# Decoupling the two spins with squares of Cholesky vectors: one Cl–O σ bond and two lone pairs of dichlorine monoxide

Dichlorine monoxide (Cl₂O, SMILES ClOCl, with its heavy atoms numbered from the left). Bond lengths in Å: O–Cl3 1.69. We keep 6 electrons in 4 localized RHF/cc-pVDZ orbitals, and freeze the other 36. Filled in the mean field: 1 = σ(O–Cl3), 2 = p(O), 3 = p(Cl3). Empty: 4 = σ*(O–Cl3). The exchange integrals (pq|pq) listed below are rounded up, to keep the repulsion positive.

H = Σ h_pq E_pq + ½ Σ (pq|rs) (E_pq E_rs − δ_qr E_ps), where E_pq = a†_p↑ a_q↑ + a†_p↓ a_q↓. It is defined by these rounded integrals, in millihartree, with h_pq = h_qp and (pq|rs) = (qp|rs) = (rs|pq). Any others are zero.
h11 = −3519, h22 = −3105, h33 = −2392, h44 = −2648, h14 = −306, h23 = −78
(11|11) = 696, (11|22) = 590, (11|33) = 400, (11|44) = 578, (22|22) = 794, (22|33) = 282, (22|44) = 513, (33|33) = 540, (33|44) = 416, (44|44) = 540
(12|12) = 40, (13|13) = 16, (14|14) = 169, (23|23) = 3, (24|24) = 23, (34|34) = 23
(11|14) = 99, (11|23) = 9, (22|14) = 196, (22|23) = −3, (33|14) = −89, (44|14) = 54, (44|23) = 1
(12|13) = 9, (12|24) = 26, (12|34) = −7, (13|24) = 1, (13|34) = −17, (14|23) = −3

Proved bounds are rounded outwards, and the gaps between them come from the printed numbers. Means, estimates and other approximate numbers below are rounded one at a time, so a list of them can miss its exact total in the last digit, and one that shows as zero may just be small. The bounds and gains that are used to compare choices come from unrounded coefficients, so a proof with rounded ones can differ from them. Choices that are combined are tuned again together, so their gains do not simply add.

The aim is to bound the lowest energy E of 6 electrons from below. Every level has a state with three electrons of each spin. One spin then has 4 states, against 16 for both together. So the plan is to pay for the repulsion between opposite spins with squares, and to solve what is left for each spin exactly.

## A trial state

H is small enough to diagonalize numerically, so we use the ground state and its energy to choose a short trial state, allowing up to seven configurations and 26 determinants in all. For an upper bound, mix these configurations, where |2220⟩ means a†_1↑ a†_1↓ a†_2↑ a†_2↓ a†_3↑ a†_3↓ acting on the vacuum, and so on:
φ1 = |2220⟩
φ2 = |0222⟩
φ3 = |2202⟩
The determinant |2220⟩ has the energy −2·3519 − 2·3105 − 2·2392 + 696 + 794 + 540 + 4·590 + 4·400 + 4·282 − 2·40 − 2·16 − 2·3 = −11032. By the Slater–Condon rules, the lower triangle of ⟨φi|H + 11032|φj⟩ is
φ1: 0
φ2: 169, 1362
φ3: 23, 16, 778
Take ψ = 50 φ1 − 6 φ2 − φ3. Then ⟨ψ|H + 11032|ψ⟩ = −53698 and ⟨ψ|ψ⟩ = 2537, so E ≤ −11032 − 53698/2537 ≤ −11053.1.

## The repulsion between the spins

For one spin, let δn1 be the occupation of orbital 1 less its value in φ1, let T12 = a†_1 a_2 + a†_2 a_1, and so on, and let X_pq be δn_p for p = q and T_pq for p < q. Then
H = −4574 + H↑ + H↓ + C, with C = Σ (pq|rs) X_pq↑ X_rs↓.
Here H↑ has all the terms that act only on up electrons, along with the mean field of the down electrons in φ1, and likewise H↓. Eliminate δn4, since the δn add up to zero, and factorize C by Cholesky's method, each time taking the largest remaining diagonal element among the T that excite φ1. With the vectors rounded, and their weights lowered to keep the rest positive,
C = 168 L1↑ L1↓ + 22 L2↑ L2↓ + 22 L3↑ L3↓ + C′
L1 = T14 + 0.27 δn1 + 0.84 δn2 − 0.85 δn3 − 0.02 T23
L2 = T24 + 1.13 T12 + 0.04 T13
L3 = T34 − 0.3 T12 − 0.74 T13
Exact elimination shows that the matrix of C′ is positive too, so C′ is a sum of more such terms.

## The plain squares

The square (L↑ + L↓)² shows that L↑ L↓ ≥ −½ L↑² − ½ L↓². Using this for every term cancels the repulsion within each spin too, and leaves each spin the one-electron operator
F = −3336.5 − 607.5 δn1 − 203 δn2 − 239 δn3 − 11.5 δn4 + 25 T14 − 69 T23
Its lowest eigenvalue, rounded down and checked in exact arithmetic, gives Onsager's bound, E ≥ −4574 − 2·3337.6 = −11249.2, which is about 196.1 below the upper bound. In φ1, each T_ia from a filled to an empty orbital has ⟨T_ia²⟩ = 1, so these squares have the mean Σ (ia|ia) = 169 + 23 + 23 = 215.

## Squares that nearly vanish

Let A be the anti-Hermitian partner of L, with a†_i a_a − a†_a a_i in place of each such T_ia, and no other terms. Then L + A annihilates φ1. For any w > 0 and any y,
w |L↑ + y A↑ + L↓/4w|² = ½ L↑ L↓ + w |L↑ + y A↑|² + L↓²/16w,
where |B|² = B†B, and the same square with the spins exchanged pays for the other half. The plain square has w = ¼ and y = 0. With y near 1, a larger w lowers φ1 less, but lowers the state that L excites more. Suppose that L has the weight K, and that the state excited by its first T lies Δ above φ1 in F. If nothing else mattered, the best values would be w = √(Δ² + K²)/4K and y = Δ/√(Δ² + K²), and would raise the bound by K + Δ − √(Δ² + K²).

That estimate takes each vector alone, and ignores all other states and terms. The last column is what each really adds to those above it, with every w and y tuned (computed, not proved).

| vector | K | Δ | estimated w | estimated gain | computed gain |
| --- | --- | --- | --- | --- | --- |
| L1 | 168 | 596 | 0.9 | 144.8 | 142.9 |
| L2 | 22 | 191.5 | 2.2 | 20.7 | 15.4 |
| L3 | 22 | 227.5 | 2.6 | 20.9 | 10.0 |

Treat L1, L2 and L3, and keep the plain squares for the rest. Each spin is then left with the matrix F − Σ K (w |L + y A|² + L²/16w − ½ L²). Rounding can spoil the best w and y, so for a proof we tune them three times, with different safety margins, and keep the best rounded set.
Tuning gives (w, y) = (0.68, 1.01) for L1, (w, y) = (0.37, 0.81) for L2 and (w, y) = (0.46, 0.82) for L3. With one spin's occupations written in a row, the diagonal elements of its matrix are then about
1110: −3253, 1101: −3169, 1011: −3198, 0111: −3139
Its lowest eigenvector has a weight of about 1.00 on the mean field, and its lowest eigenvalue is at least −3253.5. So E ≥ −4574 − 2·3253.5 = −11081.

The lower bound is at most 27.9 below the upper bound. Evaluating each nonnegative part in ψ shows where that slack lies.

| part | slack |
| --- | --- |
| the squares for L1 | 4.8 |
| the squares for L2 | 8.3 |
| the squares for L3 | 6.0 |
| the plain squares for the rest of C | 4.9 |
| each spin's matrix, above its lowest eigenvalue | 3.7 |
| rounding of the total and of the rows above | 0.2 |

## Recentring

Each spin can now move away from the mean field without paying for the repulsion between the two spins' displacements. To make it pay, measure each X from a new centre x. Then
C = Σ (pq|rs) [(X↑ − x)_pq (X↓ − x)_rs + x_pq (X↑ + X↓ − x)_rs].
Treat the first term as before, with the same A, and give each spin its own linear term and half of the constant. The best centres are the means of the X in the lowest state, or mixture of states, that results.

In the present eigenvector, the largest means are about −0.07 for T14. A numerical search leads to the centres −0.07 for δn2, −0.06 for δn3, 0.13 for δn4 and 0.13 for T23.
Tuning gives (w, y) = (0.82, 0.99) for L1, (w, y) = (0.44, 0.84) for L2 and (w, y) = (0.52, 0.9) for L3. With one spin's occupations written in a row, the diagonal elements of its matrix are then about
1110: −3251, 1101: −3180, 1011: −3189, 0111: −3228
Its lowest eigenvector has a weight of about 1.00 on the mean field, and its lowest eigenvalue is at least −3251.2. So E ≥ −4574 − 2·3251.2 = −11076.4.

The lower bound is at most 23.3 below the upper bound. Evaluating each nonnegative part in ψ shows where that slack lies.

| part | slack |
| --- | --- |
| the squares for L1 | 2.0 |
| the squares for L2 | 7.1 |
| the squares for L3 | 4.9 |
| the plain squares for the rest of C | 8.3 |
| each spin's matrix, above its lowest eigenvalue | 0.9 |
| rounding of the total and of the rows above | 0.1 |

## Result

So −11076.4 ≤ E ≤ −11053.1 is proved for this Hamiltonian. The window is 23.3 millihartree wide, against the 21.1 by which the upper bound lies below the mean-field determinant. Diagonalizing in floating point gives E ≈ −11053.7, which isn't part of the proof.